Bound states of a network with six attractive vertices and one lead

The wires are AC, AN, CD, DF, EG, EH, FL, FM, HI, IK, KL, KN of length 1; AB, BE, IJ, KM of length 2. A half-infinite lead starts at B. A continuous ψ has the energy ∫ψ′² + Σαψ(vertex)², with α = −1 at C, M and N; α = −1/2 at D, G and L; α = 0 at A, B, E, F, I and J; α = 2 at H; α = 3 at K. Count the levels λ = −κ² below the continuum, and bound them.

Bounds on λ and κ are rounded outwards (lower ones down, upper ones up), and for the supersolution κ coth κℓ is rounded down and κ/sinh κℓ up. Percentages and factors come from the printed bounds, and are rounded up.

For given vertex values, named after the vertices, the least energy is approached with ψ linear on the wires and nearly constant on the leads:

5A²/2 + B² + C² + 3D²/2 + 5E²/2 + 3F² + G²/2 + 4H² + 5I²/2 + J²/2 + 13K²/2 + 3L²/2 + M²/2 + N² − AB − 2AC − 2AN − BE − 2CD − 2DF − 2EG − 2EH − 2FL − 2FM − 2HI − IJ − 2IK − 2KL − KM − 2KN
= (1/2)(G − 2E)² + (1/2)(J − I)² + (B − A/2 − E/2)² + (C − A − D)² + (1/2)(D − 2A − 2F)² + (1/4)(E − A − 4H)² + 2(I − H/2 − K/2)² − (1/2)(H + 2A + K)² + (3/2)(L − 2F/3 − 2K/3)² + (1/2)(M − 2F − K)² − (5/3)(F + 6A/5 + K)² + (17/5)(A + 15K/17 − 5N/17)² + (74/17)(K − N/37)² + (26/37)N².

With two negative squares, there are exactly two negative levels.

Cutting every wire at its midpoint lowers all levels, and forcing ψ = 0 at a vertex's neighbours raises the lowest. Either way, each attractive vertex is left at the centre of a star, whose κ solves one equation.

vertex | cut star | pinned star
C, N | κ[2 tanh(κ/2)] = 1, κ ≤ 1.044 | unbound: Σ1/ℓ = 2 ≥ 1
D, L | κ[2 tanh(κ/2)] = 1/2, κ ≤ 0.723 | unbound: Σ1/ℓ = 2 ≥ 1/2
G | κ[tanh(κ/2)] = 1/2, κ ≤ 1.044 | unbound: Σ1/ℓ = 1 ≥ 1/2
M | κ[tanh(κ/2) + tanh(κ)] = 1, κ ≤ 0.888 | unbound: Σ1/ℓ = 3/2 ≥ 1

So λ₁ ≥ −1.09. No pinned star binds, though the network does.

For given vertex values, the least energy plus κ²∫ψ² is a quadratic form. Its matrix Q has the diagonal α + κ×(leads) + Σκ coth κℓ and the off-diagonals −κ/sinh κℓ. At κ = 0.61, (κ coth κℓ, κ/sinh κℓ) is (1.121, 0.941) for ℓ = 1; (0.726, 0.395) for ℓ = 2. Rounded down and applied to (50, 11, 102, 84, 5, 53, 8, 3, 7, 4, 17, 38, 67, 51), Q gives

A: 2.968×50 − 0.395×11 − 0.941×(102 + 51) = 0.082
B: 2.062×11 − 0.395×(50 + 5) = 0.957
C: 1.242×102 − 0.941×(50 + 84) = 0.59
D: 1.742×84 − 0.941×(102 + 53) = 0.473
E: 2.968×5 − 0.395×11 − 0.941×(8 + 3) = 0.144
F: 3.363×53 − 0.941×(84 + 38 + 67) = 0.39
G: 0.621×8 − 0.941×5 = 0.263
H: 4.242×3 − 0.941×(5 + 7) = 1.434
I: 2.968×7 − 0.941×(3 + 17) − 0.395×4 = 0.376
J: 0.726×4 − 0.395×7 = 0.139
K: 7.089×17 − 0.941×(7 + 38 + 51) − 0.395×67 = 3.712
L: 1.742×38 − 0.941×(53 + 17) = 0.326
M: 0.847×67 − 0.941×53 − 0.395×17 = 0.161
N: 1.242×51 − 0.941×(50 + 17) = 0.295

Such a positive vector with no negative row (a supersolution) makes Q positive semidefinite, so λ₁ ≥ −0.3721. In general Q has one negative pivot for each level below −κ². Take the pivots from A to N.

At κ = 0.604 they are 2.96, 2.00, 0.930, 0.784, 2.88, 2.22, 0.311, 3.62, 2.72, 0.665, 6.72, 1.21, 0.248, 0.012, and at 0.603 the negative one is N's −0.0034, so −0.3649 ≤ λ₁ ≤ −0.3636.
At κ = 0.126 they are 2.52, 1.05, 0.580, −0.206, 2.40, 7.60, 0.077, 1.18, 1.68, 0.365, 5.70, 1.13, 0.153, 0.023, and at 0.125 the negative ones are D's −0.21 and N's −0.0026, so −0.01588 ≤ λ₂ ≤ −0.01562.

Against those upper bounds, κ² of the deepest cut stars overstates the binding energies by at most a factor of 3.0 and a factor of 70, and the supersolution, with κ set just above the numerical ground state's, overstates the first by at most 2.4%.

With R the inverse of the zero-energy form's matrix, changing one α by −1/Rᵥᵥ makes that form singular, and a level passes through zero.

vertex | α | Rᵥᵥ | the count becomes
A | 0 | 15/26 | 3 for α < −26/15 ≈ −1.73
B | 0 | −57/26 | 1 for α ≥ 26/57 ≈ 0.456
C | −1 | 57/26 | 3 for α < −83/57 ≈ −1.46
D | −1/2 | 4/13 | 3 for α < −15/4
E | 0 | −177/26 | 1 for α ≥ 26/177 ≈ 0.147
F | 0 | 0 | 2 for every α
G | −1/2 | −328/13 | 1 for α ≥ −151/328 ≈ −0.460
H | 2 | −3/13 | 1 for α ≥ 19/3
I | 0 | 15/26 | 3 for α < −26/15 ≈ −1.73
J | 0 | 67/26 | 3 for α < −26/67 ≈ −0.388
K | 3 | 3/13 | 3 for α < −4/3
L | −1/2 | 10/13 | 3 for α < −9/5
M | −1 | 29/13 | 3 for α < −42/29 ≈ −1.45
N | −1 | 37/26 | 3 for α < −63/37 ≈ −1.70